Thermal magnetization of the spin-½ Ising antiferromagnet in a tilted field on the triangular lattice at T = 5

The infinite triangular lattice has a site at each integer (x,y). Bonds join sites that differ by (1,0), (0,1) or (1,−1). Each site has Pauli matrices X, Y, Z, and H is the sum of ZᵢZⱼ over bonds and −Xᵢ − 2 Zᵢ over sites. Bound ⟨Z₁⟩, where spin 1 is on the site at (0,0), in any equilibrium state at temperature T = 5 that has all of H's symmetries.

Bounds are rounded outwards (lower ones down, upper ones up), unless marked "about". Gaps come from the printed numbers.

In equilibrium no local operator a can lower the free energy, which gives the energy–entropy balance ⟨a†[H,a]⟩/T ≥ ⟨a†a⟩ ln(⟨a†a⟩/⟨aa†⟩). The right side is convex, and so at least its tangent (1 + t)⟨a†a⟩ − c⟨aa†⟩ whenever c ≥ eᵗ.

Number the nearby sites 2 = (1,0), 3 = (−1,0), 4 = (0,1), 5 = (0,−1), 6 = (1,−1), 7 = (−1,1), 8 = (2,0), 9 = (1,1), 10 = (2,−1). Then [H, X₁] = 2iY₁Z₂ + 2iY₁Z₃ + 2iY₁Z₄ + 2iY₁Z₅ + 2iY₁Z₆ + 2iY₁Z₇ − 4iY₁ and [H, Z₁] = 2iY₁, and so on. Symmetry, with complex conjugation, reduces the averages needed below to m₁ = ⟨Z₁⟩, m₂ = ⟨X₁⟩, m₃ = ⟨Z₁Z₂⟩, m₄ = ⟨X₁Z₂⟩, m₅ = ⟨Z₁Z₂Z₃⟩, m₆ = ⟨Z₁Z₂Z₅⟩, m₇ = ⟨Z₁Z₂Z₄⟩, m₈ = ⟨Z₂Z₃⟩ and m₉ = ⟨Z₂Z₅⟩. Each inequality is scaled to whole numbers.

For a lower bound:
a = X₂ + iY₂ has ⟨a†a⟩ = 2 − 2m₁, ⟨aa†⟩ = 2 + 2m₁ and ⟨a†[H,a]⟩ = −8 + 32m₁ + 2m₂ − 24m₃, and with t = 1/8, c = 17/15 gives −95 + 655m₁ + 24m₂ − 288m₃ ≥ 0.
The positive operator (1 + Z₂Z₄)(1 + Z₁Z₄) gives 1 + 3m₃ ≥ 0.
Added with weights 1, 93, these make −2 + 655m₁ + 24m₂ − 9m₃ ≥ 0. As no m exceeds 1 in size, m₁ ≥ −31/655, about −0.047.

For an upper bound:
a = X₂ − iY₂ + Z₁X₂ − iZ₁Y₂ has ⟨a†a⟩ = 4 + 8m₁ + 4m₃, ⟨aa†⟩ = 4 − 4m₃ and ⟨a†[H,a]⟩ = 8 − 24m₁ + 8m₂ − 48m₃ + 8m₄ − 8m₅ − 16m₆ − 16m₇ − 8m₈ − 16m₉, and with t = 1/4, c = 9/7 gives 61 − 518m₁ + 56m₂ − 691m₃ + 56m₄ − 56m₅ − 112m₆ − 112m₇ − 56m₈ − 112m₉ ≥ 0.
a = X₂ − iY₂ − Z₂ has ⟨a†a⟩ = 3 + 2m₁ + 2m₂, ⟨aa†⟩ = 3 − 2m₁ − 2m₂ and ⟨a†[H,a]⟩ = 12 − 14m₁ + 8m₂ − 24m₃ − 12m₄, and with t = 1/2, c = 5/3 gives 87 − 274m₁ − 142m₂ − 144m₃ − 72m₄ ≥ 0.
a = X₂ − iY₂ − Z₁X₂ + iZ₁Y₂ has ⟨a†a⟩ = 4 − 4m₃, ⟨aa†⟩ = 4 − 8m₁ + 4m₃ and ⟨a†[H,a]⟩ = 24 − 40m₁ + 8m₂ − 48m₃ + 8m₅ + 16m₆ + 16m₇ + 8m₈ + 16m₉, and with t = 1, c = 11/4 gives 39 − 150m₁ + 8m₂ + 47m₃ + 8m₅ + 16m₆ + 16m₇ + 8m₈ + 16m₉ ≥ 0.
a = X₁X₂ − iX₁Y₂ − iY₁X₂ − Y₁Y₂ has ⟨a†a⟩ = 4 + 8m₁ + 4m₃, ⟨aa†⟩ = 4 − 8m₁ + 4m₃ and ⟨a†[H,a]⟩ = 32 − 16m₁ + 8m₂ − 80m₃ + 8m₄ − 16m₅ − 32m₆ − 32m₇ − 16m₈ − 32m₉, and with t = 3/2, c = 9/2 gives 9 − 37m₁ + m₂ − 5m₃ + m₄ − 2m₅ − 4m₆ − 4m₇ − 2m₈ − 4m₉ ≥ 0.
Added with weights 1, 3, 34, 110, these make 2638 − 10510m₁ + 12m₂ − 75m₃ − 50m₄ − 4m₅ − 8m₆ − 8m₇ − 4m₈ − 8m₉ ≥ 0. As no m exceeds 1 in size, m₁ ≤ 2807/10510, about 0.267.

Imposing this for every a on k connected sites, at 12 equally spaced t up to ±1.375, with stationarity and positive density matrices on k + 1 sites, is a semidefinite program. Gaps are relative to the last interval's midpoint, 0.163.
k | shapes of k sites | unknown averages | m₁ ≥ | m₁ ≤ | gap | time
1 | 1 | 6 | −0.147 | 0.344 | 301% | 0.09 s
2 | 1 | 40 | 0.056 | 0.231 | 107% | 0.2 s
3 | 3 | 303 | 0.110 | 0.215 | 64% | 15 s

At k = 3, the range is [−0.993, 0.966] without the balance inequalities, [0.086, 0.310] with only the negative t, [0.099, 0.218] with only the positive t, and [0.108, 0.221] with four t up to ±1.125. Leaving out stationarity gives [0.106, 0.224]. At other temperatures, with the t spaced to suit, it is [0.068, 0.084] at T = 20, [0.097, 0.142] at T = 10, [0.103, 0.283] at T = 5/2 and [0.102, 0.323] at T = 5/4.